Temple and Schur bounds for Fe₅ as a 5-site fragment of the triangular lattice

Sites 1, 2, 3, 4 are Fe²⁺ (s = 2); site 5 is Fe³⁺ (s = 5/2). H = Σ J Sᵢ·Sⱼ over 5 bonds (model values, cm⁻¹):
J = 10 on 1–3, 2–3, 3–4
J = −4 on 4–5
J = −2 on 1–4
Bound E(S), the lowest energy of total spin S, and find the ground state's spin.

Bounds are rounded outwards (lower ones down, upper ones up), and the squared elements w and the terms of Schur's sum are rounded up. Errors and differences come from the printed numbers.

With S(…) summing spins, H is H₀ = −2 S₁·S₄ + 10 S(1,2,4)·S₃ plus V = −4 S₄·S₅. If S(1,4), S(1,2,4) and S(1,2,3,4) have spins a, b and c, H₀ has Kambe's levels ε = −a(a+1) − 5 b(b+1) + 5 c(c+1) − 18. Also −4 S₄·S₅ ≥ −4×2×(5/2) = −20.

By Weyl, a sector's nth level is at least its nth ε − 20; ρ is this bound for n = 2. Its first Kambe state has ⟨H⟩ = η ≥ E, where each bond of V adds J × projection factors × the dot product of the groups it joins. V's squared elements w to other states follow from 6j symbols, and only nonzero ones are listed. Temple gives E ≥ η − Σw/(ρ − η) if η < ρ. The Schur complement gives E ≥ L if L < ρ and Σ w/(ε − 20 − L) ≤ η − L.

S = 13/2, 35 multiplets: (a, b, c) = (4, 6, 4) at ε = −148, (4, 6, 5) at −98, (4, 5, 4) at −88, (3, 5, 4) at −80, …
  η = −148 − 4×(7/15)×10 = −500/3, between −166.6667 and −166.6666, and ρ = −118.
  To (4, 6, 5) at −98: w = 4²×21/22 < 15.28
  To (4, 5, 4) at −88: w = 4²×13/99 < 2.102
  To (3, 5, 4) at −80: w = 4²×13/33 < 6.304
  To (4, 5, 5) at −38: w = 4²×1/484 < 0.03306
  To (3, 5, 5) at −30: w = 4²×3/484 < 0.09918
  Temple: E ≥ −166.6667 − 23.81824/48.6666 ≥ −167.157.
  Schur: L = −167.109 works, as 15.28/49.109 + 2.102/59.109 + 6.304/67.109 + 0.03306/109.109 + 0.09918/117.109 ≤ 0.3112 + 0.0356 + 0.094 + 0.0004 + 0.0009 = 0.4421 ≤ 0.4423.

S = 11/2, 52 multiplets: (a, b, c) = (4, 6, 4) at ε = −148, (4, 5, 3) at −128, (3, 5, 3) at −120, (4, 6, 5) at −98, …
  η = −148 − 4×(7/15)×(7/2) = −2318/15, between −154.53334 and −154.53333, and ρ = −148.
  To (4, 5, 3) at −128: w = 4²×5915/4752 < 19.916
  To (3, 5, 3) at −120: w = 4²×5915/1584 < 59.748
  To (4, 6, 5) at −98: w = 4²×3136/2475 < 20.274
  To (4, 5, 4) at −88: w = 4²×637/39600 < 0.25738
  To (3, 5, 4) at −80: w = 4²×637/13200 < 0.77213
  To (4, 5, 5) at −38: w = 4²×224/81675 < 0.043882
  To (3, 5, 5) at −30: w = 4²×224/27225 < 0.13165
  Temple: E ≥ −154.53334 − 101.143042/6.53333 ≥ −170.015, worse than Weyl's −168.
  Schur: L = −159.757 works, as 19.916/11.757 + 59.748/19.757 + 20.274/41.757 + 0.25738/51.757 + 0.77213/59.757 + 0.043882/101.757 + 0.13165/109.757 ≤ 1.69397 + 3.02415 + 0.48553 + 0.00498 + 0.01293 + 0.00044 + 0.0012 = 5.2232 ≤ 5.22366.

S = 9/2, 67 multiplets: (a, b, c) = (4, 6, 4) at ε = −148, (4, 5, 3) at −128, (3, 5, 3) at −120, (4, 4, 2) at −108, …
  η = −148 − 4×(7/15)×(−2) = −2164/15, between −144.26667 and −144.26666, and ρ = −148.
  To (4, 5, 3) at −128: w = 4²×52/33 < 25.213
  To (3, 5, 3) at −120: w = 4²×52/11 < 75.637
  To (4, 6, 5) at −98: w = 4²×637/550 < 18.531
  To (4, 5, 4) at −88: w = 4²×13/2475 < 0.084041
  To (3, 5, 4) at −80: w = 4²×13/825 < 0.25213
  To (4, 5, 5) at −38: w = 4²×91/36300 < 0.040111
  To (3, 5, 5) at −30: w = 4²×91/12100 < 0.12034
  Temple fails, as η ≥ ρ.
  Schur: L = −154.191 works, as 25.213/6.191 + 75.637/14.191 + 18.531/36.191 + 0.084041/46.191 + 0.25213/54.191 + 0.040111/96.191 + 0.12034/104.191 ≤ 4.07253 + 5.32993 + 0.51204 + 0.00182 + 0.00466 + 0.00042 + 0.00116 = 9.92256 ≤ 9.92433.

S = 7/2, 76 multiplets: (a, b, c) = (4, 6, 4) at ε = −148, (4, 5, 3) at −128, (3, 5, 3) at −120, (4, 4, 2) at −108, …
  η = −148 − 4×(7/15)×(−13/2) = −2038/15, between −135.8667 and −135.8666, and ρ = −148.
  To (4, 5, 3) at −128: w = 4²×65/48 < 21.67
  To (3, 5, 3) at −120: w = 4²×65/16 = 65
  To (4, 6, 5) at −98: w = 4²×224/275 < 13.04
  To (4, 5, 4) at −88: w = 4²×2197/39600 < 0.8877
  To (3, 5, 4) at −80: w = 4²×2197/13200 < 2.664
  To (4, 5, 5) at −38: w = 4²×16/9075 < 0.02821
  To (3, 5, 5) at −30: w = 4²×16/3025 < 0.08463
  Temple fails, as η ≥ ρ.
  Schur: L = −150.644 works, as 21.67/2.644 + 65/10.644 + 13.04/32.644 + 0.8877/42.644 + 2.664/50.644 + 0.02821/92.644 + 0.08463/100.644 ≤ 8.196 + 6.1068 + 0.3995 + 0.0209 + 0.0527 + 0.0004 + 0.0009 = 14.7772 ≤ 14.7773.

Diagonalization certifies −166.99484 ≤ E(13/2) ≤ −166.99483. Errors from that upper end, relative to η − E ≈ −166.6666 + 166.99483 = 0.32823, with Schur and Ritz keeping the lowest Kambe states exactly:
  Weyl: ≥ −168 (306%)
  Temple: ≥ −167.157 (49%)
  1 state: ≥ −167.109 (35%), ≤ −166.6666 (100%)
  2 states: ≥ −167.0044 (2.9%), ≤ −166.914 (25%)
  3 states: ≥ −167.0004 (1.7%), ≤ −166.936 (18%)
  7 states: ≥ −166.99512 (0.088%), ≤ −166.9931 (0.53%)
  9 states: ≥ −166.99484 (<0.01%), ≤ −166.99476 (0.021%)
Second-order perturbation theory, −166.6666 − 15.28/50 − 2.102/60 − 6.304/68 − 0.03306/110 − 0.09918/118 ≈ −167.101, is too low by 32% of η − E.

For other spins Weyl gives E(3/2) ≥ −168 from (4, 6, 4), E(5/2) ≥ −168 from (4, 6, 4), E(1/2) ≥ −148 from (4, 5, 3), and no less for the rest. Schur improves that to E(3/2) ≥ −148.279 and E(5/2) ≥ −148.963. So S = 13/2 is lowest, by between −159.757 + 166.99483 = 7.23783 and −154.53333 + 166.99484 = 12.46151 cm⁻¹.